Bound states of a waveguide link with two leads

· · · · · A → · ·
· · · · B C · · ·
· · · · D E · F ·
← G · · H I J K L
· M N O P Q · R ·
· S · · T · · · ·

A to T are unit squares. Each arrow continues its row or column to infinity. With hard walls, bound the eigenvalues λₙ of −∇² below the continuum.

Bounds are rounded outwards (lower ones down, upper ones up). Gaps and binding energies come from the printed numbers.

The leads are 1 wide, so the continuum's edge is π² = 9.869604. Cutting off the leads and separating these pieces, with Neumann conditions on all sides that aren't entirely wall, can only lower any level that lies below the edge:

piece | size | hard on | levels/π²
A | 1×1 | left, top | (1/2)² + (1/2)² = 1/2; too high: (1/2)² + (3/2)² = 5/2
BCDE | 2×2 | left, right | (1/2)² + 0 = 1/4; (1/2)² + (1/2)² = 1/2; too high: 1 + 0 = 1
F | 1×1 | left, right, top | too high: 1 + (1/2)² = 5/4
G | 1×1 | right, top | (1/2)² + (1/2)² = 1/2; too high: (1/2)² + (3/2)² = 5/2
HI | 2×1 | left | (1/4)² + 0 = 1/16; (3/4)² + 0 = 9/16; too high: (1/4)² + 1 = 17/16
J | 1×1 | bottom, top | too high: 0 + 1 = 1
K | 1×1 | no side | 0 + 0 = 0; too high: 0 + 1 = 1
L | 1×1 | right, bottom, top | too high: (1/2)² + 1 = 5/4
M | 1×1 | left | (1/2)² + 0 = 1/4; too high: (1/2)² + 1 = 5/4
NO | 2×1 | bottom, top | too high: 0 + 1 = 1
PQ | 2×1 | right | (1/4)² + 0 = 1/16; (3/4)² + 0 = 9/16; too high: (1/4)² + 1 = 17/16
R, S, T | 1×1 | left, right, bottom | too high: 1 + (1/2)² = 5/4

With ten values below 1, at most ten levels lie there. Hard walls around BCDEHIPQ (2×4, with 5/16, 1/2 and 13/16) prove at least three.

Cut each lead off. A hard wall at the cut raises the levels. A Robin wall with the coefficient κ = √(t − ε), where t is that lead's threshold, can only lower any level that lies below the energy ε. With ε at the edge, finite elements (Lehmann–Goerisch from below, Ritz from above) bracket the count:

lead kept, in widths | Robin levels ≥ | hard levels ≤ | count | time
0 | 2.788, 4.428, 6.539, 6.682, 7.168, 8.033, 9.170, 10.00 | 2.792, 4.454, 6.563, 6.780, 8.059, 8.577, 10.18 | 6 to 7 | 0.7 s
1/2 | 2.790, 4.442, 6.555, 6.738, 7.598, 8.339, 9.376, 10.02 | 2.791, 4.445, 6.559, 6.752, 7.765, 8.467, 9.992 | 6 to 7 | 0.7 s
3/2 | 2.790, 4.443, 6.556, 6.744, 7.675, 8.400, 9.490, 9.965 | 2.791, 4.444, 6.558, 6.746, 7.686, 8.413, 9.651, 10.20 | 7 | 0.8 s

Putting ε at each level gives the lower bounds below, and trial tails that decay at the rate κ give the upper ones. Binding is the edge minus the upper bound.

n | κ | lower | upper | binding/edge | gap/binding
1 | 2.66 | 2.79021 | 2.79023 | 71.7% | 0.00028%
2 | 2.329 | 4.44355 | 4.44359 | 55.0% | 0.00074%
3 | 1.819 | 6.55687 | 6.55717 | 33.6% | 0.0091%
4 | 1.767 | 6.74539 | 6.74566 | 31.7% | 0.0086%
5 | 1.479 | 7.68012 | 7.68070 | 22.2% | 0.026%
6 | 1.209 | 8.40658 | 8.40682 | 14.8% | 0.016%
7 | 0.5639 | 9.55130 | 9.55145 | 3.22% | 0.047%

So exactly seven levels lie below the edge. The maps give the trial probabilities in percent (uncertified), with the sign of ψ, or ± where both signs matter.

n = 1, with under 1% in the leads:
 ·  ·  ·  · <1  ·  ·  ·
 ·  ·  ·  3  4  ·  ·  ·
 ·  ·  · 16 17  · <1  ·
<1  ·  · 20 25  1 <1 <1
<1 <1 <1  8  6  · <1  ·
<1  ·  · <1  ·  ·  ·  ·

n = 2, with under 1% in the leads:
  ·   ·   ·   ·  −1   ·   ·   ·
  ·   ·   · −12 −15   ·   ·   ·
  ·   ·   · −14 −14   ·  <1   ·
 <1   ·   ·  +7  +8  <1  <1  <1
 <1  <1  +1 +17 +10   ·  <1   ·
 <1   ·   ·  +1   ·   ·   ·   ·

n = 3, with under 1% in the leads:
  ·   ·   ·   ·  <1   ·   ·   ·
  ·   ·   ·  −2  −2   ·   ·   ·
  ·   ·   ·  ±1  ±1   ·  +6   ·
 <1   ·   ·  ±1  +4  +9 +53  +5
 <1  <1  −1  −7  −1   ·  +6   ·
 <1   ·   ·  −1   ·   ·   ·   ·

n = 4, with under 1% in the leads:
  ·   ·   ·   ·  +2   ·   ·   ·
  ·   ·   ·  +7 +12   ·   ·   ·
  ·   ·   ·  ±4  ±5   ·  +2   ·
 <1   ·   ·  ±5 −11  ±1 +15  +2
 <1  <1  +3 +23  +3   ·  +2   ·
 <1   ·   ·  +3   ·   ·   ·   ·

n = 5, with 4% in the leads:
  ·   ·   ·   ·  <1   ·   ·   ·
  ·   ·   ·  <1  <1   ·   ·   ·
  ·   ·   ·  <1  <1   ·  <1   ·
+21   ·   ·  <1  <1  <1  <1  <1
+55 +13  +1  <1  <1   ·  <1   ·
 +6   ·   ·  <1   ·   ·   ·   ·

n = 6, with 4% in the leads:
  ·   ·   ·   · +12   ·   ·   ·
  ·   ·   ·  ±2 +14   ·   ·   ·
  ·   ·   · −14  ±2   ·  <1   ·
 <1   ·   ·  −7 +20  +5  −1  <1
 <1  <1  −3  −8  +7   ·  <1   ·
 <1   ·   ·  −1   ·   ·   ·   ·

n = 7, with 31% in the leads:
  ·   ·   ·   · +28   ·   ·   ·
  ·   ·   ·  −3  ±5   ·   ·   ·
  ·   ·   ·  ±4  ±2   ·  <1   ·
 <1   ·   · +13  ±6  −2  <1  <1
 <1  <1  <1  ±1  −5   ·  <1   ·
 <1   ·   ·  <1   ·   ·   ·   ·